Which solvable potential comes closest to the Gaussian well?

In the continuum in three dimensions, H = −∇² + V(r) (ħ = 1, mass ½), with V(r) = −60e^(−r²). With n radial nodes, bound the levels (n = 0, ℓ = 1), (n = 1, ℓ = 0), (n = 0, ℓ = 2) and (n = 1, ℓ = 1) by pointwise comparison with solvable potentials. Errors, in brackets, are relative to the binding energy.

Bounds are rounded outwards (lower ones down, upper ones up). Errors and the gap come from the printed numbers.

Let U be V plus the centrifugal term. If U − W ≥ c everywhere, min–max puts each level above c plus W's level, and U − W ≤ c puts it below. Each c is proved in interval arithmetic, for rounded parameters. Only some of the forms tried are listed. On each side the last is the best, leaving aside any that barely improves on a simpler one. Errors are measured from the middle of the node count's interval.

For n = 0, ℓ = 1, U = −60e^(−r²) + 2/r², and a validated node count gives −25.9031 < E < −25.9030.
- The Coulomb form, W = s(s − 1)/r² − b/r, has the level −b²/(2n + 2s)². With s = 2 and b = 14.6: W = 2/r² − 14.6/r and U − W ≥ −17.8, tightest at r ≈ 0.55. Adding −(14.6/4)² ≈ −13.32 gives E ≥ −31.2 (20%).
- The Pöschl–Teller form, W = α²s(s − 1)/sinh²(αr) − α²b(b + 1) sech²(αr), has the level −α²(b − s − 2n)² if b > s + 2n. With α = 1.1, s = 2 and b = 6.54: W = 2.42/sinh²(1.1r) − 59.667036 sech²(1.1r) and U − W ≥ −1.417, tightest at r ≈ 0.62. Adding −(1.1·4.54)² ≈ −24.940 gives E ≥ −26.36 (1.8%).
- From below, the search found no gain from moving s away from 2 in the Coulomb form.
- The oscillator form, W = s(s − 1)/r² + b²r², has the level b(4n + 2s + 1). With s = 2 and b = 6.39: W = 2/r² + 40.8321r² and U − W ≤ −56.54, tightest at r ≈ 0.62. Adding 6.39·5 ≈ 31.95 gives E ≤ −24.5 (5.4%).
- Pöschl–Teller, with α = 0.94, s = 2.01 and b = 8.48: W = 1.79379636/sinh²(0.94r) − 71.03295744 sech²(0.94r) and U − W ≤ 11.1312, tightest at r ≈ 0.40. Adding −(0.94·6.47)² ≈ −36.9883 gives E ≤ −25.857 (0.18%).
- From above, the search found no gain from moving s away from 2 in the oscillator form.
The gap is 1.9%. This is how far the two best curves lie from U:
r | 0.25 | 0.4 | 0.6 | 0.84 | 1.1
probability inside r | 2% | 15% | 49% | 85% | 98%
Pöschl–Teller, below | 1.220 | 0.523 | 0.006 | 0.537 | 2.039
Pöschl–Teller, above | 0.136 | 0.00006 | 0.024 | 0.011 | 0.246

For n = 1, ℓ = 0, U = −60e^(−r²), and a validated node count gives −15.987 < E < −15.986.
- Pöschl–Teller, with α = 1.1, s = 1 and b = 6.74: W = −63.122796 sech²(1.1r) and U − W ≥ −0.07, tightest at r ≈ 0.73 and ∞. Adding −(1.1·3.74)² ≈ −16.92 gives E ≥ −17.0 (6.3%).
- Oscillator, with s = 1 and b = 5.68: W = 32.2624r² and U − W ≤ −52.27, tightest at r ≈ 0.79. Adding 5.68·7 ≈ 39.76 gives E ≤ −12.5 (22%).
- Pöschl–Teller, with α = 0.96, s = 1.01 and b = 8.17: W = 0.00930816/sinh²(0.96r) − 69.04525824 sech²(0.96r) and U − W ≤ 8.72, tightest at r ≈ 1.0. Adding −(0.96·5.16)² ≈ −24.538 gives E ≤ −15.81 (1.1%).

For n = 0, ℓ = 2, U = −60e^(−r²) + 6/r², and a validated node count gives −14.4048 < E < −14.4047.
- Coulomb, with s = 3 and b = 25.6: W = 6/r² − 25.6/r and U − W ≥ −0.19, tightest at r ≈ 0.71 and ∞. Adding −(25.6/6)² ≈ −18.20 gives E ≥ −18.4 (28%).
- Pöschl–Teller, with α = 1.1, s = 3 and b = 6.53: W = 7.26/sinh²(1.1r) − 59.496789 sech²(1.1r) and U − W ≥ −0.056, tightest at r ≈ 0.63 and ∞. Adding −(1.1·3.53)² ≈ −15.078 gives E ≥ −15.14 (5.1%).
- The Morse form, W = α²b²(e^(−2α(r − s)) − 2e^(−α(r − s))), has the level −α²(b − n − ½)² if b > n + ½, on the whole line, which only lowers it. With α = 2.4, s = 0.616 and b = 2.1: W = 25.4016[e^(−4.8(r − 0.616)) − 2e^(−2.4(r − 0.616))] and U − W ≥ −0.117, tightest at r ≈ 0.44 and 0.84. Adding −(2.4·1.6)² ≈ −14.746 gives E ≥ −14.87 (3.2%).
- Kratzer, with s = 5.44 and b = 78.6: W = 24.1536/r² − 78.6/r and U − W ≤ 38.713, tightest at r ≈ 0.60 and 1.2. Adding −(78.6/10.88)² ≈ −52.190 gives E ≤ −13.47 (6.5%).
- Pöschl–Teller, with α = 0.99, s = 3.04 and b = 7.89: W = 6.07818816/sinh²(0.99r) − 68.74627221 sech²(0.99r) and U − W ≤ 8.7224, tightest at r ≈ 0.53 and 1.0. Adding −(0.99·4.85)² ≈ −23.0544 gives E ≤ −14.332 (0.51%).

For n = 1, ℓ = 1, U = −60e^(−r²) + 2/r², and a validated node count gives −7.124 < E < −7.123.
- Pöschl–Teller, with α = 1.1, s = 2 and b = 6.67: W = 2.42/sinh²(1.1r) − 61.902269 sech²(1.1r) and U − W ≥ −0.044, tightest at r ≈ 0.70 and ∞. Adding −(1.1·2.67)² ≈ −8.626 gives E ≥ −8.67 (22%).
- Morse, with α = 2.4, s = 0.459 and b = 2.71: W = 42.302016[e^(−4.8(r − 0.459)) − 2e^(−2.4(r − 0.459))] and U − W ≥ −0.131, tightest at r ≈ 0.26, 1.0 and ∞. Adding −(2.4·1.21)² ≈ −8.433 gives E ≥ −8.57 (20%).
- Kratzer, with s = 4.2 and b = 60.5: W = 13.44/r² − 60.5/r and U − W ≤ 28.971, tightest at r ≈ 0.44 and 1.4. Adding −(60.5/10.4)² ≈ −33.841 gives E ≤ −4.87 (32%).
- Pöschl–Teller, with α = 1, s = 2.01 and b = 7.69: W = 2.0301/sinh²(r) − 66.8261 sech²(r) and U − W ≤ 6.666, tightest at r ≈ 0.28 and 1.2. Adding −(1·3.68)² ≈ −13.542 gives E ≤ −6.87 (3.6%).

By these comparisons, the step from (n = 0, ℓ = 1) up to (n = 1, ℓ = 0) is between 8.8 and 10.6, which proves their order.